Exactly solvable pieces for the spin-5/2 Heisenberg model on a planar tiling (3³; 3⁶; 3¹²), J = (1, 1/2, −2/3, 1/3)

Spins 5/2 sit on an infinite planar tiling with the polygons (3³; 3⁶; 3¹²) around its vertices. Its 2D cell has nine sites (A, B1 to B6, C1, C2), and B5(−1,1) is B5 shifted by (−1,1) cells. Each cell's 27 bonds form four symmetry classes:
class 1, J₁ = 1: B1–B3, B1–B4, B2–B5, B2–B6, B3–B4, B5–B6 (making triangles)
class 2, J₂ = 1/2: B1–B2, B3–B5(−1,1), B4–B6(0,1) (making dimers)
class 3, J₃ = −2/3: B1–C2, B2–C1, B3–C2, B4–C2, B5–C1, B6–C1 (making three-arm stars)
class 4, J₄ = 1/3: A–B1, A–B1(−1,0), A–B2, A–B2(−1,0), A–B3, A–B3(0,−1), A–B4(−1,0), A–B4(0,−1), A–B5(−1,0), A–B5(−1,1), A–B6, A–B6(−1,1) (making a connected net)
H = Σ J Sᵢ·Sⱼ counts each bond once, with ħ = 1. Bound the ground-state energy per site, e.

Decimal bounds are rounded outwards (lower ones down, upper ones up). Gaps and percentages come from the printed numbers.

Let cₖ be the mean of ⟨S·S⟩ over class k. The classes have 2/3, 1/3, 2/3 and 4/3 bonds per site, so e = (2/3)c₁ + (1/6)c₂ − (4/9)c₃ + (4/9)c₄. An operator inequality on a small piece, averaged over its symmetry copies, constrains c₁, c₂, c₃ and c₄ in any state. Minimizing e under such constraints gives a lower bound. A piece's sites are numbered as listed, and a sum of spins shares its letter with its quantum number.

Single bonds allow −35/4 ≤ c₁, c₂, c₃, c₄ ≤ 25/4, so e ≥ −335/24, with the optimum c = (−35/4, −35/4, 25/4, −35/4).

Stars.
(a) On the three-arm star {B1, B2, B3, B4}, K = S₂+S₃+S₄ and T = S₁+K give S₁·K = (1/2)T(T+1) − (1/2)K(K+1) − 35/8, with minimum −85/4 at (K, T) = (15/2, 5) (next −75/4 at (13/2, 4), then −65/4 at (11/2, 3)). Its bonds 1–3, 1–4 (class 1) and 1–2 (class 2) give 2c₁ + c₂ ≥ −85/4, which the last optimum's −105/4 violates.
(b) On the four-arm star {B1, A, B3, B4, A(1,0)}, K = S₂+S₃+S₄+S₅ and T = S₁+K give S₁·K = (1/2)T(T+1) − (1/2)K(K+1) − 35/8, with minimum −55/2 at (K, T) = (10, 15/2) (next −25 at (9, 13/2), then −45/2 at (8, 11/2)). Its bonds 1–3, 1–4 (class 1) and 1–2, 1–5 (class 4) give 2c₁ + 2c₄ ≥ −55/2, which the last optimum's −35 violates.
(c) The four-arm star {B1, A, B2, B3, B4} has the levels of (b). Its bonds 1–4, 1–5 (class 1), 1–3 (class 2) and 1–2 (class 4) give 2c₁ + c₂ + c₄ ≥ −55/2, which the last optimum's −35 violates.
By c₃ ≤ 25/4, (a), (b) and (c), e = (4/9)(−c₃) + (1/18)(2c₁ + c₂) + (1/6)(2c₁ + 2c₄) + (1/9)(2c₁ + c₂ + c₄) ≥ −25/9 − 85/72 − 55/12 − 55/18 = −835/72, now at c = (−15/2, −25/4, 25/4, −25/4).

Simplices.
(d) On the triangle {A, B1, B2}, T = S₁+S₂+S₃ gives S₁·S₂ + S₁·S₃ + S₂·S₃ = (1/2)T(T+1) − 105/8, with minimum −51/4 at T = 1/2 (next −45/4 at 3/2, then −35/4 at 5/2). Its bonds 2–3 (class 2) and 1–2, 1–3 (class 4) give c₂ + 2c₄ ≥ −51/4, which the last optimum's −75/4 violates.
(e) The triangle {B1, B3, B4} has the levels of (d). Its three bonds of class 1 give 3c₁ ≥ −51/4, which the last optimum's −45/2 violates.
(f) The triangle {A, B1, B3} has the levels of (d). Its bonds 2–3 (class 1) and 1–2, 1–3 (class 4) give c₁ + 2c₄ ≥ −51/4, which the last optimum's −20 violates.
By c₃ ≤ 25/4, (d), (e) and (f), e = (4/9)(−c₃) + (1/6)(c₂ + 2c₄) + (11/54)(3c₁) + (1/18)(c₁ + 2c₄) ≥ −25/9 − 17/8 − 187/72 − 17/24 = −197/24, now at c = (−17/4, −17/4, 25/4, −17/4).

Complete multipartite pieces gain nothing, as c = (−17/4, −17/4, 25/4, −17/4) still satisfies all 6 inequalities kept for these pieces, which aren't listed here.

Pieces with weighted inner bonds.
(g) On the tetrahedron {C1, B2, B5, B6}, K = S₂+S₃+S₄ and T = S₁+K give −S₁·K + S₂·S₃ + S₂·S₄ + S₃·S₄ = −(1/2)T(T+1) + K(K+1) − 35/4, with minimum −15 at (K, T) = (3/2, 4) and (5/2, 5) (next −14 at (1/2, 3) and (7/2, 6), then −12 at (9/2, 7)). Its bonds 2–3, 2–4, 3–4 (class 1) and 1–2, 1–3, 1–4 (class 3), counted with their weights, give 3c₁ − 3c₃ ≥ −15, which the last optimum's −63/2 violates.
(h) On the tetrahedron {C1, B2, B5, B6}, K = S₂+S₃+S₄ and T = S₁+K give −3S₁·K + 5(S₂·S₃ + S₂·S₄ + S₃·S₄) = −(3/2)T(T+1) + 4K(K+1) − 105/2, with minimum −135/2 at (K, T) = (1/2, 3) and (3/2, 4) (next −125/2 at (5/2, 5), then −117/2 at (1/2, 2)). Its bonds 2–3, 2–4, 3–4 (class 1) and 1–2, 1–3, 1–4 (class 3), counted with their weights, give 15c₁ − 9c₃ ≥ −135/2, which the last optimum's −120 violates.
(i) On the bow tie {A, B1, B3, B2, B6}, K = S₂+S₃, L = S₄+S₅, M = K+L and T = S₁+M give 6S₁·M + 5S₄·S₅ + 5S₂·S₃ = 3T(T+1) − 3M(M+1) + (5/2)L(L+1) + (5/2)K(K+1) − 455/4, with minimum −265/2 at (K, L, M, T) = (2, 2, 4, 3/2), (2, 3, 5, 5/2) and (3, 3, 6, 7/2) (next −255/2), up to swapping like groups of sites. Its bonds 2–3, 4–5 (class 1) and 1–2, 1–3, 1–4, 1–5 (class 4), counted with their weights, give 10c₁ + 24c₄ ≥ −265/2, which the last optimum's −289/2 violates.
(j) The bow tie {A, B1, B2, B3, B5(−1,1)} has the levels of (i). Its bonds 2–3, 4–5 (class 2) and 1–2, 1–3, 1–4, 1–5 (class 4), counted with their weights, give 10c₂ + 24c₄ ≥ −265/2, which the last optimum's −289/2 violates.
By (g), (h), (i) and (j), e = (5/108)(3c₁ − 3c₃) + (11/324)(15c₁ − 9c₃) + (1/540)(10c₁ + 24c₄) + (1/60)(10c₂ + 24c₄) ≥ −25/36 − 55/24 − 53/216 − 53/24 = −1175/216, now at c = (−15/4, −15/4, 5/4, −95/24).

Trial states give upper bounds.
Point the spins in a plane, with A at 0°, B1 at 120°, B2 at 240°, B3 at 165°, B4 at 300°, B5 at 300°, B6 at 120°, C1 at 240°, C2 at 165°, and turn them by 45° and 45° per cell along the two axes. Then c₁ = (25/24)cos 45° + (25/24)cos 60° + (25/24)cos 120° + (25/24)cos 135° + (25/12)cos 180°, c₂ = (25/12)cos 120° + (25/6)cos 135°, c₃ = (25/12)cos 0° + (25/24)cos 45° + (25/24)cos 60° + (25/24)cos 120° + (25/24)cos 135° and c₄ = (25/48)cos 60° + (25/48)cos 75° + (25/16)cos 105° + (125/48)cos 120° + (25/24)cos 165°, so e ≤ −4.0094.
Put B2, B3, B4, B6, C1 and C2 down and A, B1 and B5 up in every cell. Then 4 of 6, 2 of 3, 2 of 6 and 8 of 12 bonds are antiparallel, so c = (−25/12, −25/12, 25/12, −25/12) and e ≤ −775/216 < −3.5879.
On each antiparallel bond of class 1 or 2, with i up and j down, now apply exp(−2iθ SˣᵢSʸⱼ), and write s = sin θ, u = cos θ. These gates commute, and a partner of spin S shortens a site's mean spin by u^(2S). Summing 2S over a site's partners gives m = 0 (A, C1, C2), 15 (B1, B5), 10 (B2, B3) and 5 (B4, B6). With g = uᵐ⁻¹, a gated bond's ⟨S·S⟩ is multiplied by gᵢgⱼ + s(gᵢ + gⱼ), and any other's by u^(2S) for each partner that its ends don't share:
  c₁ = (25/12)u⁵ − (25/12)u¹⁸ − (25/12)u²³ − (25/12)su⁴ − (25/12)su⁹ − (25/6)su¹⁴
  c₂ = (25/12)u¹⁰ − (25/6)u²³ − (25/6)su⁹ − (25/6)su¹⁴
  c₃ = (25/12)u⁵ + (25/12)u¹⁰ − (25/12)u¹⁵
  c₄ = −(25/12)u⁵ − (25/12)u¹⁰ + (25/12)u¹⁵
At s = 0.1, c ≈ (−2.5191, −2.5172, 2.0808, −2.0808) and e ≤ −3.9485.
Or isolate the tetrahedra {C2, B1, B3, B4} and {C1, B2, B5, B6}, repeated in every cell, and leave the other spin unpolarized. Rotation-averaged ground states make all other bonds vanish. On {C2, B1, B3, B4}, K = S₂+S₃+S₄ and T = S₁+K give −(2/3)S₁·K + S₂·S₃ + S₂·S₄ + S₃·S₄ = −(1/3)T(T+1) + (5/6)K(K+1) − 245/24, with minimum −55/4 at (K, T) = (3/2, 4). So e ≤ (−2 × 55/4)/9 = −55/18 < −3.0555.

Each row keeps the pieces above it, except in the last column. Gaps run from the exact fractions above to the −4.0094 of the coplanar state, relative to its magnitude.
pieces added | inequalities kept for these pieces (the strongest for each left side) | e ≥ | gap | e ≥ from these and single bonds
single bonds | 8 | −13.9584 | 248% | −13.9584
stars | 29 | −11.5973 | 189% | −11.5973
simplices | 5 | −8.2084 | 105% | −8.2084
complete multipartite pieces | 6 | −8.2084 | 105% | −12.8473
pieces with weighted inner bonds | 940 | −5.4399 | 36% | −5.4399
The last column also rests on:
  2c₁ + 2c₄ ≥ −30, from equal weights on the square {A, B4, B1, B3} (opposite corners first)
  for complete multipartite pieces, e = (2/9)c₁ + (1/6)c₂ + (4/9)(−c₃) + (2/9)(2c₁ + 2c₄) ≥ −35/18 − 35/24 − 25/9 − 20/3 = −925/72
Of the inequalities kept in all rows together, 969 aren't printed above, as no bound in the table needs them.

So −5.4399 ≤ e ≤ −4.0094. The coplanar state, with c ≈ (−25/12, −3.9879, 25/12, −2.3174), leaves slack 2.5000 in (g), 17.5000 in (h), 56.0491 in (i) and 37.0034 in (j). Multiplied by 5/108, 11/324, 1/540 and 1/60, that is 8%, 42%, 7% and 43% of the gap of 1.4305. With e ≤ −4.0094, single bonds and the lettered inequalities force −4.250 ≤ c₁ ≤ 1.886; c₂ ≤ 4.833; c₃ ≥ −2.698; −6.307 ≤ c₄ ≤ 1.136.

Varying J₂ alone also uses:
  2c₂ + 4c₄ ≥ −47/2, from weights 2 (3–4) and 1 (1–3, 1–4, 2–3, 2–4) on the braced square {A, A(1,0), B1, B2}
  3c₂ + 4c₄ ≥ −117/4, from weights 3 (3–4) and 1 (1–3, 1–4, 2–3, 2–4) on the braced square {A, A(1,0), B1, B2}
  6c₂ + 4c₄ ≥ −105/2, from weights 6 (3–4) and 1 (1–3, 1–4, 2–3, 2–4) on the braced square {A, A(1,0), B1, B2}
The bound is then a broken line:
J₂ | optimal c | e ≥
0 to 5/9 | (−15/4, −15/4, 5/4, −95/24) | −130/27 − (5/4)J₂
5/9 to 2/3 | (−15/4, −17/4, 5/4, −15/4) | −85/18 − (17/12)J₂
2/3 to 1 | (−15/4, −23/4, 5/4, −3) | −79/18 − (23/12)J₂
1 to 2 | (−15/4, −31/4, 5/4, −3/2) | −67/18 − (31/12)J₂